Order of two Bloch levels at Γ in a face-centred cubic lattice with space group F4₁32

A particle in the infinite continuum has H = −∇² + V, with

V = −3 C₁ − C₂ − 0.5 C₃
C₁ = cos x cos y cos z + sin x sin y sin z
C₂ = cos 3x cos y cos z − sin 3x sin y sin z + cyclic
C₃ = cos 4x cos 2y − cos 4x cos 2z + cyclic

Lengths are in units of a/2π and energies of (2πħ/a)²/2m, for a cube of side a. Reciprocal vectors G = (h, j, l) have integer entries that are all even or all odd, and |G|² = h² + j² + l².

At Bloch vector k = (0, 0, 0), sector A is even under (x, y, z) → (−x + π/2, −z + π/2, −y + π/2) and (z + π/2, y + π/2, −x + π/2). Sector B is odd under (−x + π/2, z + π/2, y + π/2) and (−z + π/2, y + π/2, x + π/2). Bound their lowest levels, E_A and E_B, and Δ = E_B − E_A. “+ cyclic” adds the two images, under x → y → z → x, of all the terms before it in its sum.

Bounds are rounded outwards (lower ones down, upper ones up), and each term in a sum's upper bound is rounded up. Percentages, and bounds on Δ for this V, come from the printed numbers.

Term by term V ≥ −(3×2 + 1×6 + 0.5×6) = −15, and subdividing the cell proves V ≥ v = −6.01.

Sector A has symmetrized waves of kinetic energy 0, 3, 8, …, of which four are needed.

function | kinetic energy t | mean square
f₁ = 1 | 0 | 1
f₂ = cos x cos y cos z + sin x sin y sin z | 3 | 1/4
f₃ = cos 3x cos y cos z − sin 3x sin y sin z + cyclic | 11 | 3/4
f₄ = cos 4x cos 2y − cos 4x cos 2z + cyclic | 20 | 3/2

C₁f₁ = f₂
C₂f₁ = f₃
C₃f₁ = f₄
Vf₁ = −3 f₂ − f₃ − 0.5 f₄

So f₁ has energy θ = 0, and squared couplings (after normalization) w₂ = 3²/4 = 2.25, w₃ = 1²×(3/4) = 0.75 and w₄ = 0.5²×(3/2) = 0.375. W = V − v is nonnegative with mean 6.01 in f₁, so Cauchy–Schwarz gives W ≥ |Wf₁⟩⟨Wf₁|/⟨f₁, Wf₁⟩ (Aronszajn). This rank-one term lifts the lowest level of −∇² + v from −6.01 to at least E, for any E between that and the next level, −3.01, at which Σ w/(t + v − E) ≤ 6.01²/(E + 6.01) − 6.01. At E = −3.32 the left side is 2.25/0.31 + 0.75/8.31 + 0.375/17.31 ≤ 7.259 + 0.091 + 0.022 = 7.372 and the right is at least 7.417, so E_A ≥ −3.32. V averages 0 in f₂, so f₁ + u f₂ has energy (−1.5 u + 0.75 u²)/(1 + 0.25 u²), and u = 0.83 gives E_A ≤ −0.62.

Sector B starts at t = 3, 4, 11, …, of which seven are needed.

function | t | mean square
g₁ = cos x cos y cos z − sin x sin y sin z | 3 | 1/4
g₂ = cos 2x + cos 2y + cos 2z | 4 | 3/2
g₃ = cos 2x cos 2y cos 2z | 12 | 1/8
g₄ = cos 4x cos 2y + cos 4x cos 2z + cyclic | 20 | 3/2
g₅ = sin 4x sin 2y sin 2z + cyclic | 24 | 3/8
g₆ = cos 5x cos 3y cos z + sin 5x sin y sin 3z + cyclic | 35 | 3/4
g₇ = sin 5x sin 3y sin z + cos 5x cos y cos 3z + cyclic | 35 | 3/4

C₁g₁ = (1/4) g₂ + (1/4) g₃
C₂g₁ = (1/4) g₂ + (3/4) g₃ + (1/4) g₄ − (1/4) g₅
C₃g₁ = (1/4) g₆ − (1/4) g₇
Vg₁ = −g₂ − 1.5 g₃ − 0.25 g₄ + 0.25 g₅ − 0.125 g₆ + 0.125 g₇

Here θ = 3, and w₂ = 1²×6 = 6, w₃ = 1.5²/2 = 1.125, w₄ = 0.25²×6 = 0.375, w₅ = 0.25²×(3/2) = 0.09375, w₆ = 0.125²×3 = 0.046875 and w₇ = 0.125²×3 = 0.046875. Now W has mean 6.01, and E = −2.18 lies between −3.01 and −2.01. The sum is 6/0.17 + 1.125/8.17 + 0.375/16.17 + 0.09375/20.17 + 0.09375/31.17 ≤ 35.295 + 0.138 + 0.024 + 0.005 + 0.004 = 35.466, against 6.01²/0.83 − 6.01 ≥ 37.508, so E_B ≥ −2.18. V averages 0 in g₂, so g₁ + u g₂ has energy (3 − 12 u + 24 u²)/(1 + 6 u²), and u = 0.33 gives E_B ≤ 1.01.

So far −1.56 ≤ Δ ≤ 4.33, which leaves the order open. Now let P project on a sector's n functions of least kinetic energy, listed above or not. Ritz's upper bound ignores the rest. Schur's lower bound keeps the couplings to them, but lowers V to −6.01 among them. Aronszajn's lowers W = V + 6.01 ≥ 0 to WP(PWP)⁻¹PW, and also bounds the second level, which Temple's inequality needs.

sector | n | Ritz (upper) | Schur | Aronszajn | Temple | (upper − best lower)/splitting | time
A | 1 | 0.00 | −3.65 | −3.32 | −6.95 | 213% | 4 ms
A | 3 | −0.70 | −0.93 | −0.90 | −1.12 | 13% | 4 ms
A | 7 | −0.810 | −0.831 | −0.831 | −0.902 | 1.3% | 4 ms
A | 16 | −0.825482 | −0.825514 | −0.825514 | −0.825895 | 0.0021% | 5 ms
B | 1 | 3.00 | −3.04 | −2.18 | −9.70 | 332% | 4 ms
B | 3 | 0.88 | 0.62 | 0.66 | 0.49 | 14% | 4 ms
B | 7 | 0.7395 | 0.7322 | 0.7324 | 0.7052 | 0.46% | 4 ms
B | 16 | 0.733594 | 0.733553 | 0.733554 | 0.733203 | 0.0026% | 5 ms
B | 37 | 0.73355723 | 0.73355699 | 0.73355699 | 0.73355343 | 1.5×10⁻⁵% | 7 ms

Hence 1.55903899 ≤ Δ ≤ 1.55907123, and A is lower. Among all the levels at this k (uncertified), E_A is band 1 and E_B is band 2.

First-order perturbation theory gives Δ = 3. Second order gives 0 − 2.25/3 − 0.75/11 − 0.375/20 ≈ −0.8369 for A, which is provably too low, by about 0.73% of |Δ|. For B it gives 3 − 6/1 − 1.125/9 − 0.375/17 − 0.09375/21 − 0.09375/32 ≈ −3.1545, which is provably too low, by about 249% of |Δ|.

By Hellmann–Feynman, ⟨C⟩ is a level's slope in that term's amplitude. Every term has mean 0 in f₁ and g₁. The means in the converged states are uncertified, and the last column is proved.

term | mean in state A | in state B | Δ without the term
C₁ | 0.44 | 0.69 | [2.72, 2.73]
C₂ | 0.28 | 0.88 | [2.19, 2.20]
C₃ | 0.05 | 0.01 | [1.54, 1.55]